Ground-state positivity for a compass model in a field on a hexagon

Each site has a spin ½ with Pauli matrices X, Y, Z, and a string is a product of these. Without a trial state, bound ⟨O⟩ from below in every ground state, for
  (a) H = Y₁Y₂ + Z₁Z₆ + X₂X₃ + Y₃Y₄ + Z₄Z₅ + X₅X₆ − 2X₁ − 2X₂ − 2X₃ − 2X₄ − 2X₅ − 2X₆
    O = −Y₃Y₄
  (b) H = −Y₁Y₂ − 2X₁X₆ − 2Z₂Z₃ − X₃X₄ − 2Y₄Y₅ − Z₅Z₆ − Z₁ − Z₂ − Z₃ − 2Z₄ − 2Z₅ − Z₆
    O = Z₂Z₃
  (c) H = X₁X₂ + Z₁Z₆ + Z₂Z₃ + X₃X₄ + Z₄Z₅ + X₅X₆ − 2Z₁ − 2Z₂ − 2Z₃ − 2Z₄ − 2Z₅ − 2Z₆
    O = Z₆

Lower bounds are rounded down. Percentages come from the rounded numbers as printed.

(a) No operator A can lower a ground state's energy E₀, so ⟨A†[H, A]⟩ = ⟨A†(H − E₀)A⟩ ≥ 0. Write Re for the Hermitian part. Squares have nonnegative means in any state. Take
  A₁ = 6X₃ + iZ₃Y₄
    [H, A₁] = 2X₂Y₃Y₄ − 12iZ₃Y₄ − 2X₃ + 2Z₃X₄Z₅ − 4Y₃Y₄ + 4Z₃Z₄
    Re(A₁†[H, A₁]) = −24 − 2X₂X₃ − 74Y₃Y₄ − 2Z₄Z₅ + 4X₃ + 4X₄
  A₂ = 1 + 2Y₃Y₄ + iY₃X₄Z₅ + 2iY₃Z₄
    A₂†A₂ = 10 + 4Y₃Y₄ + 4Z₄Z₅ − 8X₄
Let W = 2Re(A₁†[H, A₁]) + A₂†A₂, and compare it with O term by term:
operator | coefficient in W | in 144·O
Y₃Y₄ | 2·(−74) + 4 = −144 | −144
X₂X₃ | 2·(−2) = −4 | 0
Z₄Z₅ | 2·(−2) + 4 = 0 | 0
X₃ | 2·4 = 8 | 0
X₄ | 2·4 − 8 = 0 | 0
1 | 2·(−24) + 10 = −38 | 0
So 144·O = W + 38 + 4X₂X₃ − 8X₃. As ⟨W⟩ ≥ 0 and no string's mean exceeds 1 in size, ⟨O⟩ ≥ (38 − 4 − 8)/144 = 13/72 ≥ 0.1805.

Numerically (uncertified) the mean is 0.299, of which the bound proves 60%.

(b) Take
  A₁ = 5X₂ + 5iY₂Z₃ + 7iY₂ + 6X₂Z₃
    [H, A₁] = 10iY₁Z₂ + 12iY₁Z₂Z₃ − 32iY₂Z₃ − 34X₂ − 38X₂Z₃ − 34iY₂ − 10Y₂Y₃X₄ + 12iX₂Y₃X₄
    Re(A₁†[H, A₁]) = −796 + 122Y₁Y₂ + 120Y₁Y₂Z₃ + 800Z₂Z₃ − 788Z₃ + 790Z₂ + 122X₃X₄ − 120Z₂X₃X₄
  A₂ = 5Y₃ − 5iZ₂X₃ + 6Z₂Y₃ − 7iX₃
    [H, A₂] = −10Y₁X₂X₃ − 12iY₁X₂Y₃ + 32iZ₂X₃ − 34Y₃ + 34iX₃ − 38Z₂Y₃ − 10iZ₃X₄ − 12iZ₂Z₃X₄
    Re(A₂†[H, A₂]) = −796 + 122Y₁Y₂ − 120Y₁Y₂Z₃ + 800Z₂Z₃ + 790Z₃ − 788Z₂ + 122X₃X₄ + 120Z₂X₃X₄
  A₃ = 10 − 8Z₂Z₃ − 3Y₁Y₂ − 3X₃X₄
    A₃² = 182 − 160Z₂Z₃ − 60Y₁Y₂ − 60X₃X₄ + 18Y₁Y₂X₃X₄
Let W = Re(A₁†[H, A₁]) + Re(A₂†[H, A₂]) + 4A₃²:
operator | in W | in 960·O
Z₂Z₃ | 800 + 800 + 4·(−160) = 960 | 960
Y₁Y₂ | 122 + 122 + 4·(−60) = 4 | 0
Y₁Y₂Z₃ | 120 − 120 = 0 | 0
Z₃ | −788 + 790 = 2 | 0
Z₂ | 790 − 788 = 2 | 0
X₃X₄ | 122 + 122 + 4·(−60) = 4 | 0
Z₂X₃X₄ | −120 + 120 = 0 | 0
Y₁Y₂X₃X₄ | 4·18 = 72 | 0
1 | −796 − 796 + 4·182 = −864 | 0
So 960·O = W + 864 − 4Y₁Y₂ − 2Z₃ − 2Z₂ − 4X₃X₄ − 72Y₁Y₂X₃X₄. Thus ⟨O⟩ ≥ (864 − 4 − 2 − 2 − 4 − 72)/960 = 13/16 = 0.8125.

Numerically the mean is 0.959, of which the bound proves 85%.

(c) Take
  A₁ = 5Y₆ − 7iX₆
    [H, A₁] = −10iZ₁X₆ + 14Z₁Y₆ + 10iX₅Z₆ + 20iX₆ − 28Y₆
    Re(A₁†[H, A₁]) = −280 − 148Z₁Z₆ + 140Z₁ − 50X₅X₆ + 296Z₆
  A₂ = 2Z₆ + 5X₅X₆ + 2Z₁ + 5iX₅Y₆
    A₂†A₂ = 58 + 8Z₁Z₆ + 20X₅X₆ + 20Z₁X₅X₆ − 50Z₆
  A₃ = 10 − 10Z₆ + 7Z₁Z₆ − 7Z₁ − 3iX₅Y₆
    A₃†A₃ = 307 − 298Z₆ + 280Z₁Z₆ − 280Z₁ + 60X₅X₆ − 42Z₁X₅X₆
Let W = 2Re(A₁†[H, A₁]) + 2A₂†A₂ + A₃†A₃:
operator | in W | in 194·O
Z₆ | 2·296 + 2·(−50) − 298 = 194 | 194
Z₁Z₆ | 2·(−148) + 2·8 + 280 = 0 | 0
Z₁ | 2·140 − 280 = 0 | 0
X₅X₆ | 2·(−50) + 2·20 + 60 = 0 | 0
Z₁X₅X₆ | 2·20 − 42 = −2 | 0
1 | 2·(−280) + 2·58 + 307 = −137 | 0
So 194·O = W + 137 + 2Z₁X₅X₆. Thus ⟨O⟩ ≥ (137 − 2)/194 = 135/194 ≥ 0.6958.

Numerically the mean is 0.905, of which the bound proves 77%.